A gap from dropping squares of the density: one C–N π bond and one unpaired electron of CN at 1.00 Å

CN, with its nuclei 1.00 Å apart along z. We keep 3 electrons in 4 localized ROHF/cc-pVDZ orbitals of the doublet, and freeze the other 10. Filled in the mean field: 1 = π(C–N). Half filled: 2 = sp(C). Empty: 3 = π*(C–N), 4 = outer π(C–N). Outer orbitals lie beyond the valence shells.
H = Σ h_pq E_pq + ½ Σ (pq|rs) (E_pq E_rs − δ_qr E_ps), where E_pq = a†_p↑ a_q↑ + a†_p↓ a_q↓. It is defined by these rounded integrals, in millihartree, with h_pq = h_qp and (pq|rs) = (qp|rs) = (rs|pq). Any others are small, and are set to zero.
h11 = −1579, h22 = −1538, h33 = −1058, h44 = −520, h13 = −57, h14 = 190, h34 = 59
(11|11) = 577, (11|22) = 448, (11|33) = 560, (11|44) = 413, (22|22) = 679, (22|33) = 488, (22|44) = 404, (33|33) = 579, (33|44) = 414, (44|44) = 369
(12|12) = 24, (13|13) = 149, (14|14) = 59, (23|23) = 48, (24|24) = 15, (34|34) = 51
(11|13) = −37, (11|14) = −102, (11|34) = −29, (22|13) = 109, (22|14) = −92, (22|34) = −78, (33|13) = −27, (33|14) = −109, (33|34) = −36, (44|13) = 34, (44|14) = −52, (44|34) = −33
(12|23) = 30, (12|24) = −8, (13|14) = −7, (13|34) = −60, (14|34) = 26, (23|24) = −9

The aim is a proved window on the lowest doublet level of one symmetry, with a gap that comes from an operator below H whose levels can be written down. The exact low levels and their states were computed first, by diagonalization. No proof relies on them, but they were used to pose the problem, and help to choose the symmetry, where to start, which bounds to try or keep and when to stop. A ket such as |udu0⟩ is the normalized, spin-adapted configuration with those occupations n1, n2, …, where u and d are single electrons that raise and lower the running spin by ½ (Condon–Shortley phases, creators in orbital order). Numbers are shown rounded, so 0.00 need not be exactly zero, and bounds are rounded outwards. Any number whose inputs aren't all shown comes from unrounded values, and a list of the lowest or largest may stop within a tie.

Setting up
Every term of H conserves the parity of n2. E₁ ≤ E₂ ≤ … are the levels of H on the 9 doublet configurations of 3 electrons with n2 odd.
Measure energies from ⟨2u00|H|2u00⟩ = 2h11 + h22 + (11|11) + 2(11|22) − (12|12) = −2·1579 − 1538 + 577 + 2·448 − 24 = −3247. The mean field of |2u00⟩, F_pq = h_pq + Σ_r n_r [(pq|rr) − ½(pr|rq)], has F11 = −566, F22 = −326.5, F33 = 377, F44 = 643.5 and F34 = −65.5.
The lowest diagonal energies:
  |2u00⟩ at 0
  ⟨udu0|H|udu0⟩ = F33 − F11 − (11|33) + 1.5(12|12) + ½(13|13) = 377 + 566 − 560 + 1.5·24 + ½·149 = 493.5 (π → π*)
  ⟨uud0|H|uud0⟩ = F33 − F11 − (11|33) − ½(12|12) + 1.5(13|13) + (23|23) = 377 + 566 − 560 − ½·24 + 1.5·149 + 48 = 642.5
  ⟨ud0u|H|ud0u⟩ = F44 − F11 − (11|44) + 1.5(12|12) + ½(14|14) = 643.5 + 566 − 413 + 1.5·24 + ½·59 = 862 (π → outer π(C–N))
  |uu0d⟩ at 888, |0u20⟩ at 1100

A trial state for E₁
Let ψ be the normalized lowest state in a trial space of selected configurations, with the mean μ (an upper bound), the residual r = (H − μ)ψ and the variance σ² = |r|². Select |2u00⟩. Then μ = 0.0 and σ² = 27200. Adding a configuration f, with residual r and Δ = H_ff − μ, should lower μ by the second-order gain √(Δ²/4 + r²) − Δ/2 ≈ r²/Δ. Each addition cancels its share of σ², but brings new residuals.
Candidates to add:
  |udu0⟩: r = 31.8, Δ = 493.5, gain 2.0, share 4%
  |0u20⟩ (π² → π*²): r = 149, Δ = 1100, gain 20, share 82%
  |0u02⟩ (π² → outer π(C–N)²): r = 59, Δ = 1831, gain 1.9, share 13%
Add |0u20⟩, the best one of these for μ. Then μ = −19.8 and σ² = 4610. Instead, |udu0⟩ gives μ = −2.0, σ² = 27300; |0u02⟩ gives μ = −1.9, σ² = 23200. If the first level is E and the second is at least β > μ, then ⟨(H − E)(H − β)⟩ ≥ 0 gives Temple's bound E ≥ μ − σ²/(β − μ), whose last term is the loss.

Dropping every square
For any occupations ν, put ρ_pp = n_p − ν_p and, for p < q, ρ_pq = E_pq + E_qp. With a and b running over these pairs, H = c + Σ u_a ρ_a + W, where W = ½ Σ (a|b) ρ_a ρ_b and u_pq = h_pq + Σ_r [ν_r (pq|rr) − ½(pr|rq)]. Any part of W with a positive definite matrix is a sum of squares and can be dropped, as in Onsager's argument.
Take ν from |2u00⟩, so that u_pq = F_pq + ½ Σ_r (ν_r − 1)(pr|rq):
  u11 = −566 + ½(577 − 149 − 59) = −381.5
  u22 = −326.5 + ½(24 − 48 − 15) = −346
  u33 = 377 + ½(149 − 579 − 51) = 136.5
  u44 = 643.5 + ½(59 − 51 − 369) = 463
  u34 = −65.5 + ½(−7 + 36 + 33) = −34.5
  u13 = −18, u14 = 5
There W has the mean ½ Σ (pq|pq)⟨ρ_pq²⟩ = ½·24 + 149 + 59 + ½·48 + ½·15 = 251.5, so c = −251.5. The matrix (a|b) is positive definite, by an exact check, so W ≥ 0. That leaves the one-electron operator 857.5 + Σ u_pq E_pq. Rotating the orbitals within each symmetry to diagonalize u turns its diagonal into −382.1, −346.0, 133.5 and 466.7. The lowest fillings in this sector:
  2100, one doublet: 857.5 − 2·382.14 − 346.0 = −252.8
  1110, two doublets: −252.8 + 382.1 + 133.5 = 262.8
  1101, two doublets: −252.8 + 382.1 + 466.7 = 596.0
So E₁ ≥ −253 and E₂ ≥ 262. With β = 262, E₁ ≥ −19.8 − 4610/282 = −36.2.

Keeping the Coulomb terms
For a diagonal bound, keep back C = ½κ Σ (pp|qq) ρ_pp ρ_qq − ½η Σ ρ_pp² from W, and borrow ½ε ρ_pq² for each p < q, with ε large enough that the rest is positive definite given Σ ρ_pp = 0. Since ρ_pq is at most m = 2 − |n_p + n_q − 2| in size, H is at least the diagonal B = c + Σ u_pp ρ_pp + C − Σ |u_pq| m − ½ε Σ m². Scan 21 pairs of κ and η. With β for level 2 of B, these rows have the best pair and some others:
  κ = 0 and η = 0: ε = 0, β = 191
  κ = 0.5 and η = 0: ε = 47.5, β = −156
  κ = 0.8 and η = 0: ε = 277.5, β = −1876
  κ = 1 and η = 5: ε = 2850.5, β = −21175
  κ = 1 and η = 10: ε = 1342, β = −9866
  κ = 1 and η = 20: ε = 589, β = −4228.5
  κ = 1 and η = 40: ε = 214.5, β = −1440
With κ = 0 and η = 0, an exact check allows ε = 0, and B is lowest in this sector for these occupations:
  2100, one doublet: −251.5 + 0 + 0 − 46 + 0 = −297.5
  1110, two doublets: −251.5 + 518 + 0 − 75.5 + 0 = 191
  1101, two doublets: −251.5 + 844.5 + 0 − 62.5 + 0 = 530.5
So E₁ ≥ −298 and E₂ ≥ 191. With β = 191, E₁ ≥ −19.8 − 4610/211 = −41.7.
Keeping squares within bonds was also tried, and gives β = −167 (computed), so it isn't used. Treating the lowest few configurations exactly was also tried, and gives β = 447 in the best try (computed), but the simpler bounds above are kept.

Improving the trial state for E₁
Candidates to add:
  |uud0⟩: r = −0.9913·18.37 − 0.132·6.1 = −19.02, Δ = 662, gain 0.55, share 8%
  |udu0⟩: r = 0.991·31.8 + 0.132·39 = 36.7, Δ = 513, gain 2.6, share 29%
  |ud0u⟩: r = −0.991·8.5 − 0.13·42 = −14, Δ = 882, gain 0.22, share 4%
  |0u02⟩: r = 0.991·59 − 0.13·51 = 51.8, Δ = 1851, gain 1.45, share 58%
Add |udu0⟩ and |0u02⟩, the best two of these for the window. Then μ = −23.94 and σ² = 724. So E₁ ≥ −23.94 − 724/286 = −26.48. From here, aim for a window of at most 1 on E₁.
Candidates to add:
  |uud0⟩: r = −24.3, Δ = 666, gain 0.89, share 82%
  |ud0u⟩: r = −10.4, Δ = 886, gain 0.12, share 15%
Add |uud0⟩, the best one of these for the window. Then μ = −24.85 and σ² = 154. So E₁ ≥ −24.85 − 154/287 = −25.39. Instead, |ud0u⟩ gives μ = −24.07, σ² = 620, E₁ ≥ −26.24.

Result
So E₁ lies in [−25.39, −24.85], a window of 0.54. Diagonalization gives E₁ = −25.015 and E₂ = 448 (computed).
Temple's loss with each β, for the states with σ² = 4607 and 154:
  no squares kept, β = 262: 16 and 0.54
  Coulomb terms, β = 191: 22 and 0.71
  the exact E₂, β = 448: 9.8 and 0.33

A second case: 4 electrons in a triplet, with the same Hamiltonian

The aim is a proved window on the lowest triplet level of one symmetry, with a gap that comes from an operator below H whose levels can be written down. Again the exact levels and states were used to pose the problem, and help to choose the symmetry, where to start, which bounds to try or keep and when to stop.

Setting up
Every term of H conserves the parity of n2. E₁ ≤ E₂ ≤ … are the levels of H on the 9 triplet configurations of 4 electrons with n2 odd.
Measure energies from ⟨2uu0|H|2uu0⟩ = 2h11 + h22 + h33 + (11|11) + 2(11|22) + 2(11|33) + (22|33) − (12|12) − (13|13) − (23|23) = −2·1579 − 1538 − 1058 + 577 + 2·448 + 2·560 + 488 − 24 − 149 − 48 = −2894. The mean field of |2uu0⟩ has F11 = −80.5, F22 = 137.5, F33 = 666.5, F44 = 1032, F13 = −13.5, F14 = −79 and F34 = −83.5.
The lowest diagonal energies:
  |2uu0⟩ at 0
  ⟨2u0u|H|2u0u⟩ = F44 − F33 + ½(33|33) − (33|44) + ½(23|23) − ½(24|24) + ½(34|34) = 1032 − 666.5 + ½·579 − 414 + ½·48 − ½·15 + ½·51 = 283 (π* → outer π(C–N))
  ⟨uu20|H|uu20⟩ = F33 − F11 + ½(33|33) − (11|33) − ½(12|12) + ½(13|13) + ½(23|23) = 666.5 + 80.5 + ½·579 − 560 − ½·24 + ½·149 + ½·48 = 563 (π → π*)
  ⟨uuud|H|uuud⟩ = F44 − F11 − (11|44) − ½(12|12) − ½(13|13) + (4/3)(14|14) + (5/6)(24|24) + (5/6)(34|34) = 1032 + 80.5 − 413 − ½·24 − ½·149 + (4/3)·59 + (5/6)·15 + (5/6)·51 = 746.7 (π → outer π(C–N))
  |uduu⟩ at 763.5

A trial state for E₁
Select |2uu0⟩. Then μ = 0.0 and σ² = 26500.
Candidates to add:
  |2u0u⟩: r = −61, Δ = 283, gain 13, share 14%
  |uuud⟩: r = −130, Δ = 747, gain 22, share 64%
  |uduu⟩: r = −26.2, Δ = 763.5, gain 0.90, share 3%
  |0uu2⟩ (π² → outer π(C–N)²): r = 59, Δ = 1637, gain 2.1, share 13%
Add |2u0u⟩ and |uuud⟩, the best two of these for μ. Then μ = −31.85 and σ² = 6210.

Dropping every square
Take ν from |2uu0⟩, so that u_pq = F_pq + ½ Σ_r (ν_r − 1)(pr|rq):
  u11 = −80.5 + ½(577 − 59) = 178.5
  u22 = 137.5 + ½(24 − 15) = 142
  u33 = 666.5 + ½(149 − 51) = 715.5
  u44 = 1032 + ½(59 − 369) = 877
  u13 = −13.5 + ½(−37 − 26) = −45
  u14 = −79 + ½(−102 + 52) = −104
  u34 = −70.5
There W has the mean ½ Σ (pq|pq)⟨ρ_pq²⟩ = ½·24 + ½·149 + 59 + ½·15 + ½·51 = 178.5, so c = −178.5. The matrix (a|b) is positive definite, by an exact check, so W ≥ 0. That leaves the one-electron operator −1393 + Σ u_pq E_pq. Rotating the orbitals within each symmetry to diagonalize u turns its diagonal into 157.9, 142.0, 700.2 and 912.9. The lowest fillings in this sector:
  2110, one triplet: −1393 + 2·157.93 + 142.0 + 700.2 = −234.9
  2101, one triplet: −234.93 − 700.2 + 912.86 = −22.3
  1120, one triplet: −234.9 − 157.9 + 700.2 = 307.4
So E₁ ≥ −235 and E₂ ≥ −23. With β = −23, E₁ ≥ −31.85 − 6210/8.85 = −734.

Keeping the Coulomb terms
Scan 21 pairs of κ and η. With β for level 2 of B, these rows have the best pair and some others:
  κ = 0 and η = 0: ε = 0, β = −281.5
  κ = 0.5 and η = 0: ε = 47.5, β = −536.5
  κ = 0.8 and η = 0: ε = 277.5, β = −3201
  κ = 1 and η = 5: ε = 2850.5, β = −34070
  κ = 1 and η = 10: ε = 1342, β = −15973
  κ = 1 and η = 20: ε = 589, β = −6947
  κ = 1 and η = 40: ε = 214.5, β = −2473
With κ = 0 and η = 0, an exact check allows ε = 0, and B is lowest in this sector for these occupations:
  2110, one triplet: −178.5 + 0 + 0 − 323.5 + 0 = −502
  2101, one triplet: −178.5 + 161.5 + 0 − 264.5 + 0 = −281.5
  1120, one triplet: −178.5 + 537 + 0 − 290 + 0 = 68.5
So E₁ ≥ −502 and E₂ ≥ −282. With β = −282, which isn't above μ, there's no bound yet.

Giving the squares back to the lowest configurations
On |2uu0⟩, |2u0u⟩, |uu20⟩, |uuud⟩, |uudu⟩ and |uduu⟩, B is −502, −281.5, 68.5, 81, 81 and 81, whereas H_ff is 0, 283, 563, 747, 922 and 763.5. On the rest, B ≥ 391. Of four such sets of lowest configurations that were tried, this one best combines a wide gap with a small matrix.
Let i and j run over a model space, and on the span of the other configurations let H be at least a diagonal matrix with entries b_f > e. Completing the square in their amplitudes folds them into the effective Hamiltonian M_ij = H_ij − Σ_f H_if H_fj/(b_f − e) (Löwdin's partitioning). As H − e has no more negative eigenvalues than M − e, and M falls as e rises, level k is at least the lesser of e and M's k-th eigenvalue.
Fold into |2uu0⟩, |2u0u⟩, |uu20⟩, |uuud⟩, |uudu⟩ and |uduu⟩, with b_f = B_f and e = 220. This e is a round value near the best one, which was found numerically. The largest terms:
  |uu02⟩: couplings 26, −56, 51, −75, 73, −1.4; H_ff = 1090, b_f − e = 171.5
  |0u2u⟩: couplings 7, 149, 52, −30, −14, −63; H_ff = 1393, b_f − e = 572.5
  |0uu2⟩: couplings 59, 7, 26, 5.8, −71, −50; H_ff = 1637, b_f − e = 675
Then:
  M11 = 0 − 59²/675 − 26²/171.5 − 7²/572.5 = −9
  M22 = 283 − 149²/572.5 − 56²/171.5 − 7²/675 = 226
  M33 = 563 − 51²/171.5 − 52²/572.5 − 26²/675 = 542
  M44 = 746.7 − 75²/171.5 − 30²/572.5 − 5.8²/675 = 712
  M45 = −13.2 + 75·72.7/171.5 − 30·14/572.5 + 5.8·71/675 = 18.5
M's lower triangle:
  |2uu0⟩: −9
  |2u0u⟩: −55, 226
  |uu20⟩: −23, −57, 542
  |uuud⟩: −119, 13, −72, 712
  |uudu⟩: 23, −21, 31, 18, 883
  |uduu⟩: −21, 43, 9, 32, 94, 753
Its lowest eigenvalues are −43, 223, 525, 696 and 768. So E₂ ≥ 220. With β = 220, E₁ ≥ −31.854 − 6210/251.9 = −56.6.
Keeping squares within bonds was also tried, and gives β = −290 (computed), so it isn't used.

Improving the trial state for E₁
Candidates to add:
  |uu20⟩: r = −0.16·97 − 0.972·12 − 0.17·60 = −37, Δ = 595, gain 2.3, share 22%
  |uudu⟩: r = 0.972·27 − 0.17·49 − 0.16·13 = 16, Δ = 954, gain 0.27, share 4%
  |0u2u⟩ (π² → π* outer π(C–N)): r = 0.173·149 + 0.972·7 − 0.16·30 = 28, Δ = 1425, gain 0.55, share 13%
  |0uu2⟩: r = 0.972·59 + 0.17·7 + 0.16·5.8 = 59.5, Δ = 1669, gain 2.1, share 57%
Add |uu20⟩, |0u2u⟩ and |0uu2⟩, the best three of these for the window. Then μ = −37.11 and σ² = 648. So E₁ ≥ −37.108 − 648/257 = −39.63. From here, aim for a window of at most 2 on E₁.
Candidates to add:
  |uudu⟩: r = 21, Δ = 959, gain 0.46, share 68%
  |uduu⟩: r = −11.2, Δ = 801, gain 0.16, share 19%
  |uu02⟩: r = 9.25, Δ = 1127, gain 0.076, share 13%
Add |uudu⟩, the best one of these for the window. Then μ = −37.57 and σ² = 245. So E₁ ≥ −37.57 − 245/257.6 = −38.53. Instead, |uduu⟩ gives μ = −37.266, σ² = 587, E₁ ≥ −39.55; |uu02⟩ gives μ = −37.18, σ² = 543, E₁ ≥ −39.30.

Result
So E₁ lies in [−38.53, −37.57], a window of 0.96. Diagonalization gives E₁ = −37.860 and E₂ = 253 (computed).
Temple's loss with each β, for the states with σ² = 6210 and 245:
  no squares kept, β = −23: 700 and 17
  Coulomb terms, β = −282: no bound
  folding, β = 220: 25 and 0.95
  the exact E₂, β = 253: 22 and 0.84